An electron in a fourfold-symmetric island with 13 facets

In nm, the crystal is cut out by z ≥ 0, x ≤ 3, x + z ≤ 6 and x + y + 3z ≤ 13, with their images under x → −x, y → −y and x ↔ y. Bound the lowest eigenvalue λ of the continuum −∇² with hard walls, and the confinement energy 38.1λ/m meV for an effective mass of m = 0.13 electron masses.

Bounds are rounded outwards (lower ones down, upper ones up). Gaps, percentages and energies in meV come from the printed bounds.

facet | copies | corners | area | distance from (0, 0, 2) | copies×area/distance
z = 0 | 1 | (−3, −3, 0), (3, −3, 0), (3, 3, 0), (−3, 3, 0) | 36 | 2 | 18
x = 3 | 4 | (3, −3, 0), (3, 3, 0), (3, 3, 7/3), (3, 1, 3), (3, −1, 3), (3, −3, 7/3) | 50/3 | 3 | 200/9
x + z = 6 | 4 | (3, −1, 3), (3, 1, 3), (5/2, 0, 7/2) | √2/2 | 2√2 | 1
x + y + 3z = 13 | 4 | (0, 0, 13/3), (5/2, 0, 7/2), (3, 1, 3), (3, 3, 7/3), (1, 3, 3), (0, 5/2, 7/2) | 17√11/6 | 7√11/11 | 374/21

The volume is 24 + 200/3 + 8/3 + 238/9 = 1078/9, and a ball of that volume has a lower level (Faber–Krahn), so λ ≥ 1.055. A trial state that is constant on scaled copies of the surface gives λ ≤ π²Σ(area/distance)/(3×volume) ≈ π²×59.032/(3×119.78), at most 1.622.

The section at height z has the area S = 36 for 0 ≤ z ≤ 7/3, −62 + 84z − 18z² for 7/3 ≤ z ≤ 3, 142 − 44z + 2z² for 3 ≤ z ≤ 7/2 and 338 − 156z + 18z² for 7/2 ≤ z ≤ 13/3. By Faber–Krahn in the plane it costs at least V = (2.4048255…)²π/S, so the lowest level of −f″ + Vf is a lower bound. With each slab's least V, integrate −f″ + Vf = 1.11f downwards from f(13/3) = 0:

down to z | largest S | V ≥ | −f′/f
4.25 | 0.1250 | 145 | 15.8
4 | 2.000 | 9.08 | 3.98
3.75 | 6.125 | 2.96 | 2.26
3.5 | 12.50 | 1.45 | 1.50
3.25 | 20.13 | 0.902 | 1.05
3 | 28.00 | 0.648 | 0.739
2.75 | 32.88 | 0.552 | 0.504
2.5 | 35.50 | 0.511 | 0.312
2.25 | 36.00 | 0.504 | 0.147
2 | 36.00 | 0.504 | −0.0059
1.75 | 36.00 | 0.504 | −0.160
1.5 | 36.00 | 0.504 | −0.326
1.25 | 36.00 | 0.504 | −0.523
1 | 36.00 | 0.504 | −0.779
0.75 | 36.00 | 0.504 | −1.16
0.5 | 36.00 | 0.504 | −1.86
0.25 | 36.00 | 0.504 | −3.82
0 | 36.00 | 0.504 | −122

With no node, λ ≥ 1.11. Among states even under x → −x and y → −y, Liu's Crouzeix–Raviart bound (9192 faces) puts the first two levels above 1.18 and 2.65. Given the second, Lehmann–Goerisch turns each Ritz upper bound into a lower one, here with polynomials on 62 tetrahedra:

degree | functions | lower | upper | gap/upper | time
2 | 75 | 1.265 | 1.331 | 5.0% | 20 ms
3 | 260 | 1.2953 | 1.2969 | 0.12% | 40 ms
4 | 626 | 1.29594 | 1.29630 | 0.028% | 90 ms
6 | 2149 | 1.296119 | 1.296176 | 0.0044% | 0.6 s

With 1.296119 ≤ λ ≤ 1.296176, the energy is 379.862 to 379.880 meV, of which Faber–Krahn proves 81% and the slices 86%. The lowest level that is odd under x → −x lies in [2.20701, 2.20785], by the same method, so it is 266.94 to 267.21 meV higher.